Two equal rooms joined by one door

The hard box 0 < x < 24, 0 < y < 10 has a thin hard wall at x = 12, open for 0 < y < 5. Bound the lowest levels of the continuum −∇².

Bounds, including those on the lowest level's shift, are rounded outwards (lower ones down, upper ones up). Gaps and the shift come from the printed numbers.

Without the wall, the first levels are 169π²/14400 = 0.1158 and 61π²/3600 = 0.167235. With the door shut, the first is 61π²/3600 = 0.167235. At energy E, the mode sin qy with q = mπ/10 has κ = √(q² − E), and with unit value at the wall and zero at both ends, its slope drops there by D = 2κ coth 12κ.

Weinstein's method lowers the levels by relaxing ψ = 0 on the wall to the single condition ∫gψ dy = 0. Take g = 6 on (5, 5.25) and 1 on (5.25, 10), so that G = ∫g sin qy dy = [6 cos(5q) − 5 cos(21q/4) − cos(10q)]/q. At E = 0.152:

m | κ | D | G | G²/D ≤
1 | 0.230876i | −1.1867 | 4.4318 | −16.55
2 | 0.49273 | 0.9855 | −3.281 | 10.93
3 | 0.8581 | 1.716 | −0.177 | 0.02
4 | 1.1946 | 2.389 | 0.195 | 0.02
5 | 1.5216 | 3.043 | 1.855 | 1.14
6 | 1.844 | 3.688 | −1.350 | 0.50
7 | 2.1643 | 4.329 | −0.733 | 0.13
8 | 2.483 | 4.966 | 0.380 | 0.03
9 | 2.8004 | 5.601 | 1.502 | 0.41
10 | 3.1173 | 6.235 | −1.103 | 0.20

The later terms add at most 1.76, for a total of at most −1.41. A negative total means that the constraint removes the one level below E, so λ₁ ≥ 0.152. From above, let ψ solve −∇²ψ = Eψ in each room. Across the door it is piecewise linear, with 0 at the ends and 6 at 2.5 and 5 at 4.5. Its transform is F = [29/10 sin(5q/2) + 19/2 sin(9q/2) − 10 sin(5q)]/q². At E = 0.156:

m | κ | D | F | F²D ≤
1 | 0.239382i | −1.7366 | 14.5259 | −366.4
2 | 0.48866 | 0.9773 | 14.782 | 213.6
3 | 0.8557 | 1.711 | 4.037 | 27.9
4 | 1.193 | 2.386 | −3.536 | 29.9
5 | 1.5203 | 3.041 | −2.161 | 14.3
6 | 1.843 | 3.686 | 1.347 | 6.7
7 | 2.1634 | 4.327 | 0.752 | 2.5
8 | 2.482 | 4.964 | −1.430 | 10.2
9 | 2.7997 | 5.599 | −0.808 | 3.7
10 | 3.1167 | 6.233 | 1.256 | 9.9

The later terms add at most 43.2, for a total of at most −4.5. This has the sign of ∫|∇ψ|² − Eψ², so λ₁ ≤ 0.156. With several functions of each kind the sums become matrices, whose negative eigenvalues count the levels. The first row below starts afresh, with a constant g on each piece of wall and a single hat function in each door, and later rows subdivide these, most finely near the wall's tips. Levels that the first row already fixes to within 0.05% are left out.

functions g, ψ | λ₁ | λ₃ | λ₅ | λ₁'s gap/shift | time
1, 1 | 0.148 to 0.159 | 0.293 to 0.330 | 0.4459 to 0.4494 | 91% | 90 ms
4, 3 | 0.15467 to 0.15566 | 0.3140 to 0.3179 | 0.4476 to 0.4492 | 8.2% | 90 ms
8, 7 | 0.15500 to 0.15519 | 0.3151 to 0.3159 | 0.4482 to 0.4485 | 1.6% | 0.1 s
16, 15 | 0.155074 to 0.155097 | 0.3153 to 0.3155 | 0.4483 to 0.4484 | 0.19% | 0.2 s

The shift of λ₁ from the shut room is 0.01213 to 0.01217, and the table divides by the first. This shift is also the splitting from the lowest odd state, since that ignores the door.